Temple and Schur bounds for Cr₃Fe as a triangle with a dangling site

Sites 1, 2, 4 are Cr³⁺ (s = 3/2); site 3 is Fe³⁺ (s = 5/2). H = Σ J Sᵢ·Sⱼ over 4 bonds (model values, cm⁻¹):
J = 26 on 2–3
J = 25 on 1–3
J = 8 on 1–2
J = −4 on 3–4
Bound E(S), the lowest energy of total spin S, and find the ground state's spin.

Bounds are rounded outwards (lower ones down, upper ones up), and the squared elements w and the terms of Schur's sum are rounded up. Errors and differences come from the printed numbers.

With S(…) summing spins, H is H₀ = 8 S₁·S₂ + 25 S(1,2)·S₃ plus V = S₂·S₃ − 4 S₃·S₄. If S(1,2) and S(1,2,3) have spins a and b, H₀ has Kambe's levels ε = −8.5 a(a+1) + 12.5 b(b+1) − 139.375. Piece by piece,
  S₂·S₃ ≥ −(3/2)×(5/2 + 1) = −5.25
  −4 S₃·S₄ ≥ −4×(5/2)×(3/2) = −15
So V ≥ −5.25 − 15 = −20.25.

By Weyl, a sector's nth level is at least its nth ε − 20.25; ρ is this bound for n = 2. Its first Kambe state has ⟨H⟩ = η ≥ E, where each bond of V adds J × projection factors × the dot product of the groups it joins. V's squared elements w to other states follow from 6j symbols, and only nonzero ones are listed. Temple gives E ≥ η − Σw/(ρ − η) if η < ρ. The Schur complement gives E ≥ L if L < ρ and Σ w/(ε − 20.25 − L) ≤ η − L.

S = 1, 9 multiplets: (a, b) = (3, 1/2) at ε = −232, (3, 3/2) at −194.5, (2, 1/2) at −181, (2, 3/2) at −143.5, …
  η = −232 + 1×(1/2)×(−10) − 4×(−5/3)×(−5/4) = −736/3, between −245.334 and −245.333, and ρ = −214.75.
  To (3, 3/2) at −194.5: w = 4²×50/9 < 88.89
  To (2, 1/2) at −181: w = 7/16 = 0.4375
  Temple: E ≥ −245.334 − 89.3275/30.583 ≥ −248.26.
  Schur: L = −248.02 works, as 88.89/33.27 + 0.4375/46.77 ≤ 2.672 + 0.01 = 2.682 ≤ 2.686.

S = 2, 12 multiplets: (a, b) = (3, 1/2) at ε = −232, (3, 3/2) at −194.5, (2, 1/2) at −181, (2, 3/2) at −143.5, …
  η = −232 + 1×(1/2)×(−10) − 4×(−5/3)×(3/4) = −232, and ρ = −214.75.
  To (3, 3/2) at −194.5: w = 4²×10 = 160
  To (2, 1/2) at −181: w = 7/16 = 0.4375
  Temple: E ≥ −232 − 160.4375/17.25 ≥ −241.31.
  Schur: L = −238.7 works, as 160/23.95 + 0.4375/37.45 ≤ 6.681 + 0.012 = 6.693 ≤ 6.7.

Diagonalization certifies −247.16493 ≤ E(1) ≤ −247.16492. Errors from that upper end, relative to η − E ≈ −245.333 + 247.16492 = 1.83192, with Schur and Ritz keeping the lowest Kambe states exactly:
  Weyl: ≥ −252.25 (278%)
  Temple: ≥ −248.26 (60%)
  1 state: ≥ −248.02 (47%), ≤ −245.333 (100%)
  2 states: ≥ −247.1723 (0.40%), ≤ −247.142 (1.3%)
  3 states: ≥ −247.1692 (0.23%), ≤ −247.148 (0.92%)
  5 states: ≥ −247.16493 (<0.01%), ≤ −247.16491 (<0.01%)
Second-order perturbation theory, −245.333 − 88.89/37.5 − 0.4375/51 ≈ −247.71, is too low by 30% of η − E.

For other spins Weyl gives E(0) ≥ −214.75 from (3, 3/2), E(3) ≥ −214.75 from (3, 3/2), E(4) ≥ −152.25 from (3, 5/2), and no less for the rest. So S = 1 is lowest, by between −238.7 + 247.16492 = 8.46492 and −232 + 247.16493 = 15.16493 cm⁻¹.